7 to 21 fermions held together by an exponential well in one dimension

N identical fermions move in the one-dimensional continuum at zero total momentum, with H = Σpᵢ²/2m + Σv(rᵢⱼ) over all pairs and v(r) = −4 exp(−r). Units are ħ = m = 1. They have four spin states. Bound the bottom E of the spectrum when these hold 2 + 2 + 2 + 1, 4 + 4 + 4 + 3, 5 + 5 + 4 + 4 or 6 + 5 + 5 + 5 particles.

Bounds are rounded outwards (lower ones down, upper ones up), with each boson energy in the summary rounded up. Gaps come from the printed numbers.

Pairs. At zero total momentum H is the sum over pairs of ap² + v with a = 2/N (Hall–Post), so an even pair is above that operator's lowest even level, and an odd pair above its lowest odd one (0 if there is none). Even pairs outnumber odd ones by at most Σ(column − row) over the Young diagram whose columns are the spin populations.
Stars. H is also half the sum, over each choice of a central particle, of the others moving independently around it in ap² + v with a = 1/(N − 1) (Lévy-Leblond). They must fill its levels by Pauli's rule. Let Fₙ be the sum of the lowest n, and F′ₙ the same for particles that must vanish at the centre, which see each odd level twice. A spin state with n particles then contributes [(N − n)Fₙ + nF′ₙ₋₁]/2.
Upper bounds come from determinants of oscillator orbitals, the lowest being exp(−r²/2s). With Q quanta, their internal kinetic energy is (Q + (1/2)(N − 1))/2s, and their potential energy is a sum of Talmi integrals Iₖ, the means of v in the densities r²ᵏ exp(−r²/2s). As v is concave in r², any tangent α + λr² lies above it, and that solvable problem bounds E from the same side (envelope theory).

N = 2 + 2 + 2 + 1. At a = 2/7 the even and odd levels are at least −2.558 and −1.094. The diagram gives 6, so on average at least 7.5 of the 21 pairs are odd, and E ≥ 13.5 × (−2.558) + 7.5 × (−1.094) ≥ −42.74. At a = 1/6 the lowest states are at or above −2.762, −1.441 and −0.812, so E ≥ 7.5 F₂ + 3 F′₁ + 3 F₁ = 7.5 × (−4.203) + 3 × (−1.441) + 3 × (−2.762) ≥ −44.14. The determinant has Q = 3 and ⟨H⟩ = 3/s + (51/4)I₀ + 6I₁ + (9/4)I₂. At s = 0.265, I₀, I₁, … ≈ −2.7707, −1.8619, −1.4206, so ⟨H⟩ ≈ 11.32 − 49.69 and E ≤ −38.37. The tangent at r = 0.649 has α ≈ −2.7686 and λ ≈ 1.6104, so E ≤ 21α + 6√(14λ) ≤ −29.65.

N = 4 + 4 + 4 + 3. At a = 2/15 the even and odd levels are at least −2.840 and −1.580. The diagram gives 0, so on average at least 52.5 of the 105 pairs are odd, and E ≥ 52.5 × (−2.840) + 52.5 × (−1.580) ≥ −232.1. At a = 1/14 the lowest states are at or above −3.035, −1.947, −1.360, −0.905 and −0.594, so E ≥ 16.5 F₄ + 6 F′₃ + 6 F₃ + 1.5 F′₂ = 16.5 × (−7.247) + 6 × (−4.799) + 6 × (−6.342) + 1.5 × (−3.894) ≥ −192.3. The determinant has Q = 21 and ⟨H⟩ = 14/s + ⟨V⟩. At s = 0.233, ⟨H⟩ ≈ 60.09 − 214.78 and E ≤ −154.6. The tangent at r = 0.856 has α ≈ −2.427 and λ ≈ 0.9927, so E ≤ 105α + 28√(30λ) ≤ −102.0.

N = 5 + 5 + 4 + 4. At a = 1/9 the even and odd levels are at least −2.900 and −1.691. The diagram gives −7, so at least 80 of the 153 pairs are odd, and E ≥ 73 × (−2.900) + 80 × (−1.691) ≥ −347.0. At a = 1/17 the lowest states are at or above −3.090, −2.053, −1.482, −1.032, −0.715 and −0.463, so E ≥ 13 F₅ + 5 F′₄ + 14 F₄ + 4 F′₃ = 13 × (−8.372) + 5 × (−6.170) + 14 × (−7.657) + 4 × (−5.138) ≥ −267.5. The determinant has Q = 32 and ⟨H⟩ = 20.25/s + ⟨V⟩. At s = 0.231, ⟨H⟩ ≈ 87.7 − 298.8 and E ≤ −211.1. The tangent at r = 0.928 has α ≈ −2.3151 and λ ≈ 0.85203, so E ≤ 153α + 40.5√(36λ) ≤ −129.9.

N = 6 + 5 + 5 + 5. At a = 2/21 the even and odd levels are at least −2.949 and −1.783. The diagram gives −15, so on average at least 112.5 of the 210 pairs are odd, and E ≥ 97.5 × (−2.949) + 112.5 × (−1.783) ≥ −488.2. At a = 1/20 the lowest states are at or above −3.134, −2.139, −1.583, −1.139, −0.819, −0.560 and −0.369, so E ≥ 7.5 F₆ + 3 F′₅ + 24 F₅ + 7.5 F′₄ = 7.5 × (−9.374) + 3 × (−7.116) + 24 × (−8.814) + 7.5 × (−6.556) ≥ −352.4. The determinant has Q = 45 and ⟨H⟩ = 27.5/s + ⟨V⟩. At s = 0.228, ⟨H⟩ ≈ 120.61 − 395.06 and E ≤ −274.4. The tangent at r = 0.99 has α ≈ −2.22203 and λ ≈ 0.750660, so E ≤ 210α + 55√(42λ) ≤ −157.8.

Summary. The first bound puts every pair in the even level. The gap is between the best lower bound and the upper one, relative to the size of the lower bound.
N | no Pauli rule | parity | stars | upper bound | gap
2 + 2 + 2 + 1 | −53.72 | −42.74 | −44.14 | −38.37 | 10% (parity)
4 + 4 + 4 + 3 | −298.2 | −232.1 | −192.3 | −154.6 | 20% (stars)
5 + 5 + 4 + 4 | −443.7 | −347.0 | −267.5 | −211.1 | 21% (stars)
6 + 5 + 5 + 5 | −619.3 | −488.2 | −352.4 | −274.4 | 22% (stars)
Subtracting the energy of a Gaussian state of as many bosons proves that antisymmetry costs at least −42.74 + 53.37 = 10.63 for N = 7, −192.3 + 296.9 = 104.6 for N = 15, −267.5 + 442.1 = 174.6 for N = 18 and −352.4 + 617.2 = 264.8 for N = 21.